Density-matrix bounds for quartet BSi as its bond stretches, (7e, 8o)

The bond length is set to r = 1.6, 1.91, 2.3, 2.8, 3.2, 3.8 and 4.8 Å. At each point H is the Coulomb Hamiltonian of 7 electrons in the 8 natural orbitals of a ⁴A₂ CASSCF/def2-TZVP solution, with 6 inner orbitals (4 a₁, 1 b₁, 1 b₂) kept full. This finite model is defined by its integrals in double precision, and its lower bounds say nothing about the continuum.

Orbitals at 1.91 Å (C2v labels; main atomic weights):
1 (a₁): σ; Si 3s 51%, B 2s 30%
2 (a₁): nonbonding σ; Si 3p 39%, Si 3s 33%
3 (a₁): σ on B; B 2p 59%, B 2s 26%
4 (b₁), 5 (b₂): π; Si 3p 54%, B 2p 45%
6 (b₁), 7 (b₂): π*; B 2p 51%, Si 3p 45%
8 (a₁): σ*; Si 3p 41%, B 2p 24%, B 2s 16%

E(r) is H's lowest quartet eigenvalue, in millihartree (mEh) from −313.464 hartree. The correlation energy will mean its depth below Φ, the high-spin determinant of these orbitals with most weight in that state. How do the lower bounds hold up along this path, and what do they prove about its shape?

Energy bounds are rounded outwards (lower ones down, upper ones up). The gaps and percentages that follow come from the printed numbers.

⟨H⟩ is linear in the one- and two-electron density matrices (the moments), so its minimum under conditions that every state obeys is a lower bound, here certified in interval arithmetic. The minimizing moments are called the optimum. With annihilators a, occupations n = a†a and their total N, ⟨B†B⟩ ≥ 0 for any linear combination B of monomials aa (D), a†a† (Q) or a†a (G). For aaa (T1) or a†aa (T2), the three-electron terms cancel in ⟨B†B + BB†⟩ ≥ 0. With S_z = S = 3/2, the sum rules are ⟨X(N↑ − 5)⟩ = ⟨X(N↓ − 2)⟩ = ⟨XS₊⟩ = 0 for X = 1 or a†a.

Full CI gives the trial state Ψ (⁴A₂), which is numerically exact, so the gaps below are the lower bounds' own slack.
r | natural occupations | weight of Φ | correlation energy | E ≤
1.6 Å | 1.98 1.92 1.00 1.00 1.00 0.04 0.04 0.02 | 0.93 | 53.6 | −14.237
1.91 Å | 1.97 1.91 1.01 0.98 0.98 0.06 0.06 0.03 | 0.91 | 66.4 | −66.040
2.3 Å | 1.97 1.89 1.01 0.97 0.97 0.07 0.07 0.05 | 0.88 | 82.3 | −43.571
2.8 Å | 1.96 1.89 0.96 0.95 0.95 0.10 0.10 0.09 | 0.85 | 84.4 | −1.379
3.2 Å | 1.96 1.89 0.93 0.93 0.90 0.15 0.12 0.12 | 0.80 | 82.4 | 21.644
3.8 Å | 1.96 1.89 1.00 1.00 1.00 0.06 0.06 0.04 | 0.92 | 49.5 | 36.360
4.8 Å | 1.96 1.89 1.00 1.00 1.00 0.06 0.06 0.04 | 0.92 | 49.4 | 39.811

Lower bounds, with each gap as a share of the correlation energy:
r | DQ | DQG | DQG+T1 | DQG+T1+T2
1.6 Å | −331 (591%) | −23.04 (16%) | −17.89 (6.8%) | −14.451 (0.40%)
1.91 Å | −512 (672%) | −77.21 (17%) | −71.32 (8.0%) | −66.474 (0.65%)
2.3 Å | −640 (725%) | −56.77 (16%) | −50.67 (8.6%) | −44.416 (1.0%)
2.8 Å | −744 (880%) | −15.56 (17%) | −8.48 (8.4%) | −2.363 (1.2%)
3.2 Å | −810 (1009%) | 8.83 (16%) | 16.04 (6.8%) | 20.945 (0.85%)
3.8 Å | −884 (1859%) | 33.21 (6.4%) | 35.890 (0.95%) | 36.333 (0.055%)
4.8 Å | −996 (2097%) | 37.896 (3.9%) | 39.760 (0.10%) | 39.808 (0.0061%)
mean seconds | 0.4 | 0.6 | 1.3 | 10

Next is the DQG optimum, uncertified. An eigenvalue is the least value of a condition's mean square over B with coefficients of norm 1 (– if above −10⁻⁵).
r | DQG gap | largest difference from Ψ's occupations | T1 eigenvalue | T2 eigenvalue | gap closed by T1
1.6 Å | 8.803 | 0.037 | −0.012 | −0.017 | 59%
1.91 Å | 11.17 | 0.046 | −0.019 | −0.021 | 53%
2.3 Å | 13.199 | 0.044 | −0.021 | −0.026 | 46%
2.8 Å | 14.181 | 0.054 | −0.032 | −0.038 | 50%
3.2 Å | 12.814 | 0.060 | −0.032 | −0.039 | 56%
3.8 Å | 3.15 | 0.031 | −0.016 | −0.021 | 85%
4.8 Å | 1.915 | 0.026 | −0.011 | −0.019 | 97%

At 1.91 Å, Ψ has the leading weights |22111000⟩ 0.909, |21201100⟩ 0.010, |21210010⟩ 0.010 (digits are occupations of that point's natural orbitals, in order). The DQG optimum violates T1, for example on orbitals 1 [σ], 4, 5 [π] and 6, 7 [π*]. Take B₁ = a₅↑a₄↑a₁↓ and B₂ = a₇↑a₆↑a₁↓ (braces are anticommutators).
rounded mean of | Ψ | DQG
{B₁†, B₁} = n₁↓n₄↑n₅↑ + (1−n₁↓)(1−n₄↑)(1−n₅↑) = 1 − n₁↓ − n₄↑ − n₅↑ + n₁↓n₄↑ + n₁↓n₅↑ + n₄↑n₅↑ | 0.938 | 0.929
{B₂†, B₂} = n₁↓n₆↑n₇↑ + (1−n₁↓)(1−n₆↑)(1−n₇↑) | 0.016 | 0.000
{B₁†, B₂} = [n₁↓ + (1−n₁↓)]a†₄↑a†₅↑a₇↑a₆↑ = a†₄↑a†₅↑a₇↑a₆↑ | 0.096 | 0.105
In the last column B₂ has a mean square of about zero, which by Cauchy–Schwarz leaves no room for such a cross term. For B = B₁ − 6B₂, ⟨B†B + BB†⟩ = 0.929 + 36×0.000 − 12×0.105 = −0.331, against 0.362 in Ψ. Alone, this 2×2 block gives E ≥ −77.02, closing 1.7% of the gap.

That optimum also violates T2, for example on orbitals 1 [σ], 4, 5 [π] and 6, 7 [π*]. Take B₁ = a†₇↑a₄↑a₁↓ and B₂ = a†₅↑a₆↑a₁↓.
rounded mean of | Ψ | DQG
{B₁†, B₁} = n₁↓n₄↑(1−n₇↑) + (1−n₁↓)(1−n₄↑)n₇↑ = n₇↑ + n₁↓n₄↑ − n₁↓n₇↑ − n₄↑n₇↑ | 0.927 | 0.921
{B₂†, B₂} = n₁↓(1−n₅↑)n₆↑ + (1−n₁↓)n₅↑(1−n₆↑) | 0.021 | 0.007
{B₁†, B₂} = −[n₁↓ + (1−n₁↓)]a†₄↑a†₅↑a₇↑a₆↑ = −a†₄↑a†₅↑a₇↑a₆↑ | −0.096 | −0.105
In the last column the cross term's size exceeds the Cauchy–Schwarz limit √(0.921×0.007) = 0.080. For B = B₁ + 7B₂, ⟨B†B + BB†⟩ = 0.921 + 49×0.007 − 14×0.105 = −0.206, against 0.612 in Ψ. Alone, this 2×2 block gains next to nothing.

At 2.8 Å, where the DQG gap is largest in mEh, Ψ has the leading weights |22111000⟩ 0.847, |22001101⟩ 0.021, |22010011⟩ 0.021. The DQG optimum violates T1, for example on orbitals 1 [Si 3sσ], 4 [π] and 6 [π*]. Take B₁ = a₆↓a₄↑a₁↑ and B₂ = a₄↓a₄↑a₁↑.
rounded mean of | Ψ | DQG
{B₁†, B₁} = n₁↑n₄↑n₆↓ + (1−n₁↑)(1−n₄↑)(1−n₆↓) = 1 − n₁↑ − n₄↑ − n₆↓ + n₁↑n₄↑ + n₁↑n₆↓ + n₄↑n₆↓ | 0.016 | 0.014
{B₂†, B₂} = n₁↑n₄↑n₄↓ + (1−n₁↑)(1−n₄↑)(1−n₄↓) | 0.006 | 0.002
{B₁†, B₂} = [n₁↑n₄↑ − (1−n₁↑)(1−n₄↑)]a†₆↓a₄↓ = −(1 − n₁↑ − n₄↑)a†₆↓a₄↓ | −0.007 | −0.015
In the last column the cross term's size exceeds the Cauchy–Schwarz limit √(0.014×0.002) = 0.005. For B = B₁ + B₂, ⟨B†B + BB†⟩ = 0.014 + 0.002 − 2×0.015 = −0.014, against 0.008 in Ψ. Alone, this 2×2 block gives E ≥ −15.49, closing 0.5% of the gap.

That optimum also violates T2, for example on orbitals 4, 5 [π] and 6, 7 [π*]. Take B₁ = a†₅↓a₅↑a₄↑, B₂ = a†₅↓a₆↑a₅↑ and B₃ = a†₅↓a₇↑a₆↑.
rounded mean of | Ψ | DQG
{B₁†, B₁} = n₄↑n₅↑(1−n₅↓) + (1−n₄↑)(1−n₅↑)n₅↓ = n₅↓ + n₄↑n₅↑ − n₄↑n₅↓ − n₅↑n₅↓ | 0.902 | 0.863
{B₂†, B₂} = n₅↑(1−n₅↓)n₆↑ + (1−n₅↑)n₅↓(1−n₆↑) | 0.055 | 0.078
{B₃†, B₃} = (1−n₅↓)n₆↑n₇↑ + n₅↓(1−n₆↑)(1−n₇↑) | 0.026 | 0.024
{B₁†, B₂} = −[n₅↑(1−n₅↓) − (1−n₅↑)n₅↓]a†₄↑a₆↑ = −(n₅↑ − n₅↓)a†₄↑a₆↑ | 0.011 | 0.021
{B₁†, B₃} = [(1−n₅↓) + n₅↓]a†₄↑a†₅↑a₇↑a₆↑ = a†₄↑a†₅↑a₇↑a₆↑ | −0.111 | −0.138
{B₂†, B₃} = −[(1−n₅↓)n₆↑ − n₅↓(1−n₆↑)]a†₅↑a₇↑ = (n₅↓ − n₆↑)a†₅↑a₇↑ | −0.017 | −0.028
For B = B₁ + 2B₂ + 6B₃, the last column gives ⟨B†B + BB†⟩ = 0.863 + 4×0.078 + 36×0.024 + 4×0.021 − 12×0.138 − 24×0.028 = −0.205, against 0.362 in Ψ. Alone, this 3×3 block gains next to nothing.

At 4.8 Å, Ψ has the leading weights |22111000⟩ 0.918, |20111200⟩ 0.027, |20111020⟩ 0.027. The DQG optimum violates T1, for example on orbitals 2 [B 2sσ] and 6, 7 [B 2pπ]. Take B₁ = a₇↓a₇↑a₂↑ and B₂ = a₆↓a₆↑a₂↑.
rounded mean of | Ψ | DQG
{B₁†, B₁} = n₂↑n₇↑n₇↓ + (1−n₂↑)(1−n₇↑)(1−n₇↓) = 1 − n₂↑ − n₇↑ − n₇↓ + n₂↑n₇↑ + n₂↑n₇↓ + n₇↑n₇↓ | 0.028 | 0.025
{B₂†, B₂} = n₂↑n₆↑n₆↓ + (1−n₂↑)(1−n₆↑)(1−n₆↓) | 0.028 | 0.025
{B₁†, B₂} = [n₂↑ + (1−n₂↑)]a†₇↑a†₇↓a₆↓a₆↑ = a†₇↑a†₇↓a₆↓a₆↑ | 0.028 | 0.031
In the last column the cross term's size exceeds the Cauchy–Schwarz limit √(0.025×0.025) = 0.025. For B = B₁ − B₂, ⟨B†B + BB†⟩ = 0.025 + 0.025 − 2×0.031 = −0.012, against 0.000 in Ψ. Alone, this 2×2 block, the better of two tried, gives E ≥ 38.316, closing 22% of the gap.

One point's lower bound and another's upper bound enclose E(4.8 Å) − E(1.91 Å), which the trial energies put at 105.851.
conditions | at least | at most | width over that
DQG | 37.896 − (−66.040) = 103.936 | 39.811 − (−77.21) = 117.021 | 12%
DQG+T1 | 39.760 − (−66.040) = 105.8 | 39.811 − (−71.32) = 111.131 | 5.0%
DQG+T1+T2 | 39.808 − (−66.040) = 105.848 | 39.811 − (−66.474) = 106.285 | 0.41%
DQG proves that 1.91 Å is the lowest of these points in this orbital space, whereas DQ cannot rule out 1.6 Å, 2.3 Å, 2.8 Å, 3.2 Å, 3.8 Å or 4.8 Å.